A particle in a wavy disc with the harmonics 2, 3 and 4

A hard wall follows (0.8ρ cos t, ρ sin t), with ρ = 1 − 0.15 cos 2t + 0.05 cos 3t − 0.05 cos 4t. Bound the lowest eigenvalue λ of the continuum −∇² inside.

Bounds, including those on the sums u and v, are rounded outwards (lower ones down, upper ones up). Percentages come from the printed bounds.

The area is 0.811π, so Faber–Krahn gives λ ≥ 7.130. In polar coordinates, these two sums solve −∇²ψ = k²ψ exactly, for k = 2.79 and 2.96:

u = J₀(2.79r) + 0.03 J₁(2.79r) cos θ − 0.83 J₂(2.79r) cos 2θ + 0.27 J₃(2.79r) cos 3θ − 0.84 J₄(2.79r) cos 4θ
v = J₀(2.96r) + 0.13 J₁(2.96r) cos θ − 0.84 J₂(2.96r) cos 2θ + 0.18 J₃(2.96r) cos 3θ − 0.61 J₄(2.96r) cos 4θ

Along the part of the wall that symmetry doesn't repeat, with each term rounded to four decimals and left out if that gives zero:

t | r, θ | u on the wall | v on the wall
0° | 0.680, 0.0° | 0.2834 + 0.0174 − 0.2733 + 0.0305 − 0.0236 = 0.0344 | 0.2165 + 0.0749 − 0.2988 + 0.0236 − 0.0212 = −0.0050
15° | 0.718, 18.5° | 0.2228 + 0.0164 − 0.2340 + 0.0197 − 0.0079 = 0.0170 | 0.1531 + 0.0697 − 0.2546 + 0.0152 − 0.0070 = −0.0236
30° | 0.812, 35.8° | 0.0748 + 0.0133 − 0.1065 − 0.0141 + 0.0355 = 0.0030 | 0.0012 + 0.0548 − 0.1142 − 0.0107 + 0.0316 = −0.0373
45° | 0.919, 51.3° | −0.0794 + 0.0090 + 0.0828 − 0.0554 + 0.0609 = 0.0179 | −0.1511 + 0.0354 + 0.0869 − 0.0417 + 0.0536 = −0.0169
60° | 1.002, 65.2° | −0.1828 + 0.0052 + 0.2569 − 0.0706 + 0.0142 = 0.0229 | −0.2479 + 0.0192 + 0.2644 − 0.0525 + 0.0124 = −0.0044
75° | 1.057, 77.9° | −0.2419 + 0.0023 + 0.3671 − 0.0479 − 0.0698 = 0.0098 | −0.3002 + 0.0079 + 0.3722 − 0.0353 − 0.0605 = −0.0159
90° | 1.100, 90.0° | −0.2825 + 0.4038 − 0.1187 = 0.0026 | −0.3342 + 0.4039 − 0.1024 = −0.0327
105° | 1.126, 102.1° | −0.3046 − 0.0018 + 0.3675 + 0.0533 − 0.0845 = 0.0299 | −0.3516 − 0.0056 + 0.3643 + 0.0388 − 0.0726 = −0.0267
120° | 1.097, 114.8° | −0.2799 − 0.0040 + 0.2618 + 0.0831 + 0.0188 = 0.0798 | −0.3321 − 0.0132 + 0.2621 + 0.0608 + 0.0162 = −0.0062
135° | 0.983, 128.7° | −0.1608 − 0.0080 + 0.0862 + 0.0636 + 0.0758 = 0.0568 | −0.2277 − 0.0302 + 0.0892 + 0.0474 + 0.0663 = −0.0550
150° | 0.812, 144.2° | 0.0748 − 0.0133 − 0.1065 + 0.0141 + 0.0355 = 0.0046 | 0.0012 − 0.0548 − 0.1142 + 0.0107 + 0.0316 = −0.1255
165° | 0.660, 161.5° | 0.3161 − 0.0166 − 0.2094 − 0.0160 − 0.0058 = 0.0683 | 0.2509 − 0.0714 − 0.2295 − 0.0124 − 0.0052 = −0.0676
180° | 0.600, 180.0° | 0.4130 − 0.0173 − 0.2285 − 0.0221 − 0.0149 = 0.1302 | 0.3539 − 0.0755 − 0.2523 − 0.0172 − 0.0135 = −0.0046

A fine grid with a bound on the second derivative proves u ≥ 0.0020 and v ≤ −0.0043 on the whole wall. As v(0) = 1, a nodal domain of v lies inside, so λ ≤ 2.96² = 8.7616. If u were negative somewhere inside, that nodal domain would have the level 2.79², and so by Faber–Krahn an area of at least 0.7429π. For r ≤ 0.3, |Jₘ(x)| ≤ (x/2)ᵐ/m! gives u ≥ J₀(0.837) − 0.090 > 0. The remaining area 0.721π is too small. So u is positive, and by Barta λ ≥ 2.79² = 7.7841. Linear programs for the coefficients, which must leave a margin for the gaps in the grid, give:

highest order | lower | upper | gap/upper | time
0 | 4.5 | 16.1 | 72% | 0.2 s
1 | 4.7 | 14.1 | 67% | 0.5 s
2 | 7.08 | 9.36 | 24% | 0.4 s
4 | 7.82 | 8.70 | 10% | 0.5 s
7 | 7.99 | 8.49 | 5.9% | 0.8 s
11 | 8.14 | 8.34 | 2.4% | 1.0 s
17 | 8.200 | 8.275 | 0.91% | 1.7 s

The best lower bound, 8.200, beats Faber–Krahn by 15%.